A one-dimensional cluster ABCD with contact forces

The real line holds one particle A of mass 1, one particle B of mass 4, one particle C of mass 1 and one particle D of mass 1. H = Σpᵢ²/2mᵢ + Σgᵢⱼδ(xᵢ − xⱼ) over six pairs (ħ = 1), where g(AB) = −1, g(AC) = −1, g(AD) = 1, g(BC) = −2, g(BD) = −3 and g(CD) = 2. Is ABCD stable, and where is the bottom E of its spectrum?

Decimal bounds, including those on the margin of stability, are rounded outwards (lower ones down, upper ones up). Percentages come from the printed bounds.

A pair of reduced mass μ has the cusp exp(−κ|x|), with κ = −μg: κ(AB) = 1 × 4/5 = 4/5, κ(AC) = 1 × 1/2 = 1/2, κ(AD) = −1 × 1/2 = −1/2, κ(BC) = 2 × 4/5 = 8/5, κ(BD) = 3 × 4/5 = 12/5 and κ(CD) = −2 × 1/2 = −1. So AB is bound at −½ × 4/5 × 1 = −2/5, AC is bound at −½ × 1/2 × 1 = −1/4, BC is bound at −½ × 8/5 × 2 = −8/5 and BD is bound at −½ × 12/5 × 3 = −18/5.

Hall–Post: the internal kinetic energy is the sum of the pairs' relative ones with weights (mᵢ + mⱼ)/7, and each weight divides that pair's energy. Dropping the AD and CD repulsion leaves E ≥ −(2/5)/(5/7) − (1/4)/(2/7) − (8/5)/(5/7) − (18/5)/(5/7) = −1743/200 = −8.7150.

Barta: E is at least the least Hψ/ψ of any positive ψ. The product ψ of the six cusps cancels every δ, and decays in each gap at the rate a = Σκ of the pairs spanning it. With vᵢ = −∂ᵢ ln ψ/mᵢ, the twelve orderings up to reflection have
ordering | a | v | Hψ/ψ = −Σ½mv² | probability, rounded to sum to 1
ABCD | 4/5, 4, 9/10 | −4/5, −4/5, 31/10, 9/10 | −681/100 | 0.0712
ABDC | 4/5, 4, 11/10 | −4/5, −4/5, 29/10, 11/10 | −641/100 | 0.0582
ACBD | 4/5, 9/10, 9/10 | −4/5, −1/10, 0, 9/10 | −73/100 | 0.3163
ACDB | 4/5, 9/10, 24/5 | −4/5, −1/10, −39/10, 6/5 | −1081/100 | 0.0593
ADBC | 4/5, 27/10, 11/10 | −4/5, −19/10, 2/5, 11/10 | −61/20 | 0.0863
ADCB | 4/5, 27/10, 24/5 | −4/5, −19/10, −21/10, 6/5 | −721/100 | 0.0198
BACD | 24/5, 4, 9/10 | −6/5, 4/5, 31/10, 9/10 | −841/100 | 0.0118
BADC | 24/5, 4, 11/10 | −6/5, 4/5, 29/10, 11/10 | −801/100 | 0.0097
BCAD | 24/5, 27/10, 9/10 | −6/5, 21/10, 9/5, 9/10 | −711/100 | 0.0176
BDAC | 24/5, 9/10, 11/10 | −6/5, 39/10, −1/5, 11/10 | −1111/100 | 0.0431
CABD | 11/10, 9/10, 9/10 | −11/10, 1/5, 0, 9/10 | −103/100 | 0.2300
CBAD | 11/10, 27/10, 9/10 | −11/10, −2/5, 9/5, 9/10 | −59/20 | 0.0767
The least value, in BDAC, proves E ≥ −1111/100 = −11.1100. The probabilities go as 1/Πa, and averaging with their unrounded values gives E ≤ −3.3802.

The v need not be a gradient. Squaring ∂ᵢ + mᵢvᵢ proves E ≥ −max Σ½mv² whenever the separation speeds of two neighbours, before and after their exchange, add up to at least −2g: 2 for AB, 2 for AC, −2 for AD, 4 for BC, 6 for BD and −4 for CD. The optimum rounds to this, with v reversed and negated in mirror images.
ordering | v | Σ½mv²
ABCD | −0.91, −0.56, 2.63, 0.49 | 4.61975
ABDC | −0.61, −0.66, 2.57, 0.71 | 4.61175
ACBD | −1.28, −0.91, −0.1, 2.58 | 4.58145
ACDB | −0.58, 0.26, −2.59, 0.73 | 4.62185
ADBC | −1.02, −2.29, 0.48, 1.41 | 4.5971
ADCB | −0.47, −1.01, −2.16, 0.91 | 4.6095
BACD | −0.84, 0.81, 2.39, 0.16 | 4.6081
BADC | −0.91, 1.14, 2.12, 0.35 | 4.61445
BCAD | −0.93, 1.45, 1.87, 0.41 | 4.61355
BDAC | −0.71, 2.54, −0.44, 0.72 | 4.59
CABD | −1.63, 0, −0.23, 2.52 | 4.60945
CBAD | −1.92, −0.3, 1.93, 1.2 | 4.60565
In ACBD, for instance, AC has 0.37 + 1.63 = 2 with CABD, CB has 0.81 + 3.19 = 4 with ABCD and BD has 2.68 + 3.32 = 6 with ACDB. Hence E ≥ −4.62185.

For an upper bound, let the rate in a gap depend freely on the two groups that it separates: a = 0.86 for A–BCD, 4.1 for B–ACD, 1.2 for C–ABD, 1.8 for D–ABC, 3.8 for AB–CD, 1.3 for AC–BD and 2.9 for AD–BC.
ordering | probability | v | Σ½mv² | contacts Σga
ABCD | 0.0714 | −0.86, −0.735, 2, 1.8 | 5.070 | −0.86 − 7.6 + 3.6 = −4.86
ABDC | 0.1071 | −0.86, −0.735, 2.6, 1.2 | 5.550 | −0.86 − 11.4 + 2.4 = −9.86
ACBD | 0.2088 | −0.86, −0.44, −0.125, 1.8 | 2.118 | −0.86 − 2.6 − 5.4 = −8.86
ACDB | 0.0917 | −0.86, −0.44, −2.8, 1.025 | 6.488 | −0.86 + 2.6 − 12.3 = −10.56
ADBC | 0.1404 | −0.86, −2.04, 0.425, 1.2 | 3.532 | 0.86 − 8.7 − 2.4 = −10.24
ADCB | 0.0411 | −0.86, −2.04, −1.2, 1.025 | 5.272 | 0.86 + 5.8 − 8.2 = −1.54
BACD | 0.0150 | −1.025, 0.3, 2, 1.8 | 5.766 | −4.1 − 3.8 + 3.6 = −4.3
BADC | 0.0225 | −1.025, 0.3, 2.6, 1.2 | 6.246 | −4.1 + 3.8 + 2.4 = 2.1
BCAD | 0.0196 | −1.025, 1.2, 1.1, 1.8 | 5.046 | −8.2 − 2.9 + 1.8 = −9.3
BDAC | 0.0657 | −1.025, 2.8, 0.1, 1.2 | 6.746 | −12.3 + 1.3 − 1.2 = −12.2
CABD | 0.1496 | −1.2, −0.1, −0.125, 1.8 | 2.376 | −1.2 − 1.3 − 5.4 = −7.9
CBAD | 0.0671 | −1.2, −0.425, 1.1, 1.8 | 3.306 | −2.4 − 2.9 + 1.8 = −3.5
The unrounded entries give E ≤ −4.0879, and sums of 3, 8 and 24 such functions give −4.1433, −4.2265 and −4.2653 (1.2 s).

Against E ≤ −4.2653, relative gaps are 104% for Hall–Post, 160% for Barta and 8.0% for the unrounded v, whose bound is −4.6048 (30 ms). Dropping the AD repulsion lowers that to −5.058. Dropping the CD repulsion lowers that to −5.801. Uncertified, the optimum's multipliers (and the trial state) give probability 0.163 (0.188) to ACBD, 0.128 (0.138) to CABD and 0.079 (0.132) to ADBC, the trial state's three likeliest orderings, while ⟨δ⟩ is 0.72 (0.69) for AB, 0.74 (0.67) for AC, 0.26 (0.41) for AD, 1.19 (1.06) for BC, 2.01 (2.13) for BD and 0.21 (0.46) for CD.

The same bound on the fragments gives thresholds of at least −4.0752 for A + BCD, −77/20 for AC + BD, at least −3.6368 for C + ABD, at least −2.7666 for D + ABC, −8/5 for AD + BC, −2/5 for AB + CD and at least −0.2501 for B + ACD. So ABCD is stable, by at least 0.1901, or about 4.5% of |E|.